16 strictly correlated electrons in a dome-shaped cloud with a dome-shaped core

In continuous three-dimensional space, 16 electrons have a density ρ that is the sum of a part ∝ (1 − r²/4) for r < 2, holding 0.5, and a part ∝ (1 − r²/16)^(3/2) for r < 4, holding 15.5. Pairs at distance d repel with w = 1/d. V is the least mean repulsion of any plan, a joint distribution of the 16 positions with density ρ.

Bounds on V are rounded outwards (lower ones down, upper ones up), and percentages come from the printed numbers unless stated otherwise.

A first bound uses only ∫r²ρ = 0.5·(12/7) + 15.5·6 = 657/7. As Σ_{i<j} d² = 16Σ|r_i|² − |Σr_i|², the mean d² of the 120 pairs is at most (2/15)·(657/7) ≈ 12.5, and since w is falling and convex in d², V is at least 120 times w at that d²: V ≥ 33.9.

Upper bounds. The mean number N(r) within r is 1, 2, … at r = 1.03, 1.33, 1.54, 1.73, 1.89, 2.05, 2.20, 2.34, 2.48, 2.61, 2.75, 2.90, 3.05, 3.22, 3.44. Cut ρ into 1600 thin shells of equal weight, deal them into 100 equally likely configurations, optimize each one's angles and rotate it at random. Placing electrons at N(r) = t, 1 + t, 2 + t, … for 0 < t < 1 gives V ≤ 39.686, the zigzag t, 2 − t, 2 + t, 4 − t, 4 + t, … gives 39.651, and annealing the deal gives 39.638 (9 s).

Lower bounds. Suppose w ≥ g = u(r) + u(r′) + Σ_{l≤L} K_l(r, r′) P_l(cos θ) at all radii and mutual angles θ, where each kernel K_l is positive semidefinite. Summed over all pairs and self-pairs, its term is a sum of squared multipole moments, which average at least those of ρ (zero for l > 0). So V ≥ 15∫ρu + ½∬ρρK₀ − ½Σ∫ρK_l(r, r). A semidefinite program finds g in 20 radial splines, and interval arithmetic checks it everywhere, lowering it slightly where needed. Gaps to the best plan are relative to its repulsion:
L | unknowns | V ≥ | gap | time | g at r = r′ = 2.3
0 | 210 | 27.844 | 30% | 4 s | 0.217
1 | 420 | 36.706 | 7.4% | 6 s | 0.307 + 0.134 cos θ
2 | 630 | 38.608 | 2.6% | 7 s | 0.335 + 0.180 cos θ + 0.062 P₂
3 | 840 | 39.435 | 0.51% | 9 s | 0.355 + 0.219 cos θ + 0.108 P₂ + 0.041 P₃
4 | 1050 | 39.590 | 0.12% | 14 s | 0.364 + 0.235 cos θ + 0.130 P₂ + 0.058 P₃ + 0.017 P₄
6 | 1470 | 39.605 | 0.083% | 19 s | 0.367 + 0.242 cos θ + 0.140 P₂ + 0.067 P₃ + 0.024 P₄ + 0.004 P₅
8 | 1890 | no gain | 0.083% | 24 s | 0.367 + 0.242 cos θ + 0.140 P₂ + 0.068 P₃ + 0.024 P₄ + 0.005 P₅
Terms of g under 0.0005 in size are left out.

So 39.605 ≤ V ≤ 39.638. What follows is uncertified. In the best plan, multipole fluctuations account for 8% of the unrounded gap (l = 1), 9% (l = 2), 5% (l = 3), 4% (l = 4), 10% (l = 5) and 3% (l = 6). The rest is any other l, w − g on the plan's pairs, and discretization.

The bound's derivative approximates the Kantorovich potential v = δV/δρ; a trap −v would balance the repulsion. The last three columns are averages over the best plan, for an electron at r and for the count within r:
r | N(r) | ρ | v − v(3.7) | r² × outward force | distance to nearest neighbour | count's variance
0.59 | 0.20 | 0.22 | 3.16 | 0.18 | 1.8 | 0.2
0.87 | 0.61 | 0.21 | 2.98 | 0.54 | 1.8 | 0.2
1.4 | 2.32 | 0.18 | 2.52 | 2.01 | 1.8 | 0.6
1.7 | 3.84 | 0.16 | 2.19 | 3.28 | 1.9 | 0.3
2 | 5.67 | 0.13 | 1.84 | 4.90 | 2.0 | 0.4
2.2 | 7.01 | 0.11 | 1.59 | 5.89 | 2.0 | 1.6
2.5 | 9.16 | 0.093 | 1.23 | 7.35 | 2.1 | 0.8
2.7 | 10.63 | 0.079 | 1.00 | 8.30 | 2.1 | 0.3
2.9 | 12.03 | 0.064 | 0.778 | 9.14 | 2.2 | 1.3
3.2 | 13.89 | 0.042 | 0.464 | 10.29 | 2.3 | 0.2
3.6 | 15.54 | 0.016 | 0.0873 | 11.46 | 2.5 | 0.4
3.7 | 15.76 | 0.011 | 0 | 11.70 | 2.6 | 0.3

How closely the rounded series for g follow w at r = r′ = 2.3 (rounded and not yet lowered, they can slightly exceed it):
θ | w | L = 1 | L = 2 | L = 4 | L = 8
15° | 1.665 | 0.436 | 0.565 | 0.766 | 0.801
30° | 0.840 | 0.423 | 0.530 | 0.668 | 0.686
45° | 0.568 | 0.402 | 0.478 | 0.546 | 0.549
60° | 0.435 | 0.374 | 0.417 | 0.435 | 0.434
75° | 0.357 | 0.342 | 0.357 | 0.355 | 0.355
90° | 0.307 | 0.307 | 0.304 | 0.305 | 0.306
105° | 0.274 | 0.272 | 0.264 | 0.274 | 0.274
120° | 0.251 | 0.240 | 0.237 | 0.251 | 0.251
150° | 0.225 | 0.191 | 0.218 | 0.223 | 0.225
180° | 0.217 | 0.173 | 0.217 | 0.218 | 0.216

Each program's dual is a relaxed pair distribution. In any plan 16 + 2⟨Σ_{i<j} P_l(cos θ)⟩ is a mean square, but these distributions need to keep it nonnegative only for l ≤ L:
l | L = 1 | L = 2 | L = 4 | L = 8 | plan
1 | 0.3 | 0.04 | 0.03 | 0.03 | 0.03
2 | −100 | 1.3 | 0.5 | 0.4 | 0.3
3 | 39 | −94 | 3 | 4 | 5
4 | 97 | 102 | 1.3 | 1.7 | 1.2
5 | −10 | 7 | −19 | 0.5 | 1.4
6 | −45 | 72 | 83 | 55 | 58